Building a superpotential for a two-Yukawa nucleon–nucleon potential, one function at a time

In the continuum in three dimensions, H = −41.5∇² + V(r), in MeV and fm, with V(r) = (1400e^(−3r) − 750e^(−1.5r))/r. Bound the lowest level E with ℓ = 0 by factorizing H. Errors are relative to the binding energy.

Bounds are rounded outwards (lower ones down, upper ones up). Errors come from the printed numbers, unless stated otherwise.

For ℓ = 0 and any φ(r), let A = d/dr − 1/r + φ. On reduced radial functions H = 41.5A†A + L, where L = V + 41.5(φ′ + 2φ/r − φ²), so E ≥ inf L (Barta), as A†A ≥ 0. If the solution of Au = 0 has a finite norm and energy, it gives the upper bound ⟨L⟩. Maximizing inf L is a convex problem. Of 26 candidate terms, each step adds the one that does best and can be rounded and proved in interval arithmetic, with near ties going to the shorter formula. A few of the others, picked by rank, are compared with it, using unrounded and uncertified optima. The tables give each step's bounds, L at a few radii, and the time to round and prove the lower bound. Errors are measured from the middle of the node count's interval.

1. Alone, r/(4 + r²) leaves an error of 121%. Using r e^(−0.5r) instead would make it 1.1 times as large, and using r e^(−0.25r²) instead would make it 1.1 times as large. With φ = 5r/(4 + r²), L = 622.5/(4 + r²) − 1452.5r²/(4 + r²)² − 750e^(−1.5r)/r + 1400e^(−3r)/r ≥ −33.2, tightest at r ≈ 0.86 and 2.7. Here u = r (4 + r²)^(−5/2).
2. Adding r e^(−4r²) removes 58% of the error. That gain would be 55% as large with e^(−2r), 21% with r e^(−0.5r) and 2.5% with 1/√r. With φ = 4.3r/(4 + r²) − 3.8r e^(−4r²), L = 535.35/(4 + r²) − 1124.235r²/(4 + r²)² − 750e^(−1.5r)/r + 1400e^(−3r)/r − 473.1e^(−4r²) + 1261.6r²e^(−4r²) + 1356.22r²e^(−4r²)/(4 + r²) − 599.26r²e^(−8r²) ≥ −22.6, tightest at r ≈ 0.49 and 1.3. Here u = r (4 + r²)^(−2.15) exp(−0.475e^(−4r²)).
3. Adding e^(−2r) removes 26% of the error. That gain would be 87% as large with a constant, 72% with r/√(0.25 + r²) and 14% with 1/√r. With φ = 4.24r/(4 + r²) − 2.4r e^(−4r²) − 0.5e^(−2r), φ′ = −4.24(2 + r)(r − 2)/(4 + r²)² + 2.4(8r² − 1)e^(−4r²) + e^(−2r) and L ≥ −20.6, tightest at r ≈ 0.56, 1.1 and 2.8.
4. Adding r/(0.25 + r²) removes 76% of the error. That gain would be 96% as large with 1/(5 + r). With φ = 1.7r/(4 + r²) − 0.1r e^(−4r²) − 5.64e^(−2r) + 1.267r/(0.25 + r²), φ′ = −1.7(2 + r)(r − 2)/(4 + r²)² + 0.1(8r² − 1)e^(−4r²) + 11.28e^(−2r) − 5.068(1 + 2r)(2r − 1)/(1 + 4r²)² and L ≥ −16.4, tightest at r ≈ 0.71 and 1.7.
5. Adding r/√(1 + r²) removes 88% of the error. That gain would be 95% as large with a constant. With φ = −0.1r/(4 + r²) − 0.12r e^(−4r²) − 5.55e^(−2r) + 1.1862r/(0.25 + r²) + 0.5984r/√(1 + r²), φ′ = 0.1(2 + r)(r − 2)/(4 + r²)² + 0.12(8r² − 1)e^(−4r²) + 11.1e^(−2r) − 4.7448(1 + 2r)(2r − 1)/(1 + 4r²)² + 0.5984/(1 + r²)^(3/2) and L ≥ −15.2, tightest at r ≈ 0.36, 1.0, 2.4 and 6.7.

A validated node count gives −15.03985 < E < −15.03984.
step | lower | error | upper | error | L(0.4) | L(0.92) | L(1.6) | L(2.7) | L(6) | time
1 | −33.2 | 121% | 6.5 | 143% | 161.4 | −32.7 | −26.8 | −32.6 | −17.1 | 10 ms
2 | −22.6 | 50% | −11.7 | 22% | 1.3 | −11.3 | −20.5 | −21.6 | −11.9 | 50 ms
3 | −20.6 | 37% | −12.1 | 20% | 26.2 | −18.0 | −17.7 | −20.4 | −11.5 | 60 ms
4 | −16.4 | 9.0% | −14.54 | 3.3% | −15.3 | −16.1 | −16.3 | −14.2 | −5.4 | 90 ms
5 | −15.2 | 1.1% | −15.0344 | 0.036% | −15.08 | −15.17 | −15.09 | −15.18 | −15.19 | 0.2 s

Refitting without one term multiplies the final unrounded error by 1.1 (r/(4 + r²)), 1.7 (r e^(−4r²)), 40 (e^(−2r)), 36 (r/(0.25 + r²)) and 8.6 (r/√(1 + r²)). At step 5 the dual optimum (uncertified), the lowest-energy distribution that these terms can't rule out, puts probabilities 0.0275, 0.4394, 0.5125 and 0.0206 at r ≈ 0.3595, 1.004, 2.365 and 6.712. Its ⟨r⟩ ≈ 1.80 and ⟨V⟩ ≈ −44.1 compare with the true 1.79 and −44.1.